SU(4) electrons at fillings 1/3, 9/10 and 3/2 of bilayer graphene's N = 2 Landau level, near a stronger dielectric

Electrons with four degenerate flavours on the infinite plane are confined to bilayer graphene's N = 2 Landau level, with ν particles per flux quantum. Lengths are in magnetic lengths ℓ, and energies in e²/ℓ. A half-space with 3 times the host's permittivity begins at distance 3, which gives each unit charge an image −0.5. The pair potential is v(r) = 1/r − 0.5/√(r² + 36), with transform v̂(k) = 2π(1 − 0.5 exp(−6k))/k. The level's form factor is F = 1 − (1/2)x + (1/16)x², with x = k². We bound ε, the least interaction energy per particle less the uniform mean field, over all flavour states, in this projected model.

Bounds are rounded outwards: lower ones and their terms down, and upper ones (the trial states' energies) up. Gaps and percentages come from the printed numbers.

The guiding centres Rⱼ have a structure factor s = ⟨|Σⱼ exp(ik·Rⱼ)|²⟩/N ≥ 0, averaged over angles and without the mean density's peak. Write x = k² and [f] = ∫s f exp(−x/2) dx. A particle has on average aₘ = 2ν − 2(−1)ᵐ + [Lₘ] ≥ 0 partners of relative angular momentum m, with Laguerre's Lₘ(x). Swapping a pair's flavours gives −(−1)ᵐ, so the SU(4) generators' structure factor, also nonnegative, has moments [Lₘ]′ = 15/2 − (5/4)aₘ for even m and −15/2 + (3/4)aₘ for odd m. With U = (1 − (1/2)x + (1/16)x²)² v̂/(4π), ε = ε₀ + [U]/2, where ε₀ = −½∫U exp(−x/2) dx = −0.33575, rounded down. Since s ≥ 0, any W ≤ U has [W] ≤ [U], and any Y ≥ 0 has [Y] ≥ 0. A certificate is a W whose moment the constraints bound from below. Interval arithmetic proves each inequality for all x > 0.

ν = 1/3.
W = 0.0951L₀ + 0.0492L₁ + 0.0312L₂ + 0.0116L₄ + 0.0009L₅ = 0.188 − 0.1625x + 0.1098x²/2 − 0.0554x³/6 + 0.0161x⁴/24 − 0.0009x⁵/120 ≤ U

x | 0.5 | 1 | 2.4 | 2.6 | 4 | 7.7 | 9.4 | 15
U | 0.4115 | 0.1580 | 0.0083 | 0.0047 | 0 | 0.1319 | 0.5417 | 7.383
W | 0.1194 | 0.0718 | 0.0082 | 0.0041 | −0.0105 | 0.1316 | 0.5295 | 7.206

So [W] = 0.1756 − 0.376ν + 0.0951a₀ + 0.0492a₁ + 0.0312a₂ + 0.0116a₄ + 0.0009a₅, and ε ≥ −0.33575 + 0.02513 = −0.31062.

ν = 9/10. No short certificate was found that gains much.

ν = 3/2. No short certificate was found that gains much.

Upper bounds come from Hartree–Fock states with full flavours and one partly filled. Uniform occupation f of a flavour gives its particles fε₀. One crystal with nearly the same aₘ as another is left out.

State | ν = 1/3 | ν = 9/10 | ν = 3/2
uniform occupation | −0.1119 | −0.3021 | −0.2797
stripes | −0.2496 (period 4.5) | −0.3158 (period 6.6) | −0.3158 (period 4.3)
triangular Wigner crystal | −0.2750 | −0.3195 (of holes) | −0.3188
triangular crystal of 2-particle bubbles | −0.2453 | – | −0.3171
triangular crystal of 3-particle bubbles | −0.2035 | – | −0.3130
triangular crystal of 4-particle bubbles | −0.1599 | – | −0.3075

Optimized lower bounds follow, first from the pair constraints up to a given m, and last with one group of them left out.

Constraints | ν = 1/3 | ν = 9/10 | ν = 3/2 | Time
s ≥ 0 alone | −0.3358 | −0.3358 | −0.3358 | –
m ≤ 1 | −0.3350 | −0.3358 | −0.3358 | 0.05 s
m ≤ 3 | −0.3235 | −0.3358 | −0.3358 | 0.1 s
m ≤ 5 | −0.3105 | −0.3358 | −0.3358 | 0.1 s
m ≤ 7 | −0.3105 | −0.3358 | −0.3358 | 0.1 s
m ≤ 11 | −0.3103 | −0.3357 | −0.3358 | 0.2 s
m ≤ 15 | −0.3098 | −0.3357 | −0.3358 | 0.2 s
m ≤ 19 | −0.3098 | −0.3357 | −0.3358 | 0.3 s
m ≤ 18 without aₘ ≥ 0 | −0.3358 | −0.3358 | −0.3358 | –
m ≤ 19 without the flavour channel | −0.3098 | −0.3357 | −0.3358 | –

With gaps relative to the best trial energy:
At ν = 1/3, −0.3098 ≤ ε ≤ −0.2750 (13%); at maximal polarization, the pair constraints of the one partly filled flavour give ε ≥ −0.3081.
At ν = 9/10, −0.3357 ≤ ε ≤ −0.3195 (5.1%); at maximal polarization, the pair constraints of the one partly filled flavour give ε ≥ −0.3202.
At ν = 3/2, −0.3358 ≤ ε ≤ −0.3188 (5.3%); at maximal polarization, the pair constraints of the one partly filled flavour give ε ≥ −0.3350.

The first amplitudes at the relaxations' optima are uncertified, and 0 means under 0.0005. They're left out for ν = 9/10 and ν = 3/2.

m | 0 | 1 | 2 | 3 | 4 | 5 | 6 | 7
pseudopotential Vₘ | 0.535 | 0.398 | 0.315 | 0.235 | 0.210 | 0.171 | 0.149 | 0.134
ν = 1/3: aₘ with pair constraints | 0 | 0 | 0 | 1.16 | 0 | 0 | 5.52 | 0
in the best trial state | 0 | 0.28 | 0 | 1.40 | 0 | 2.08 | 0 | 1.52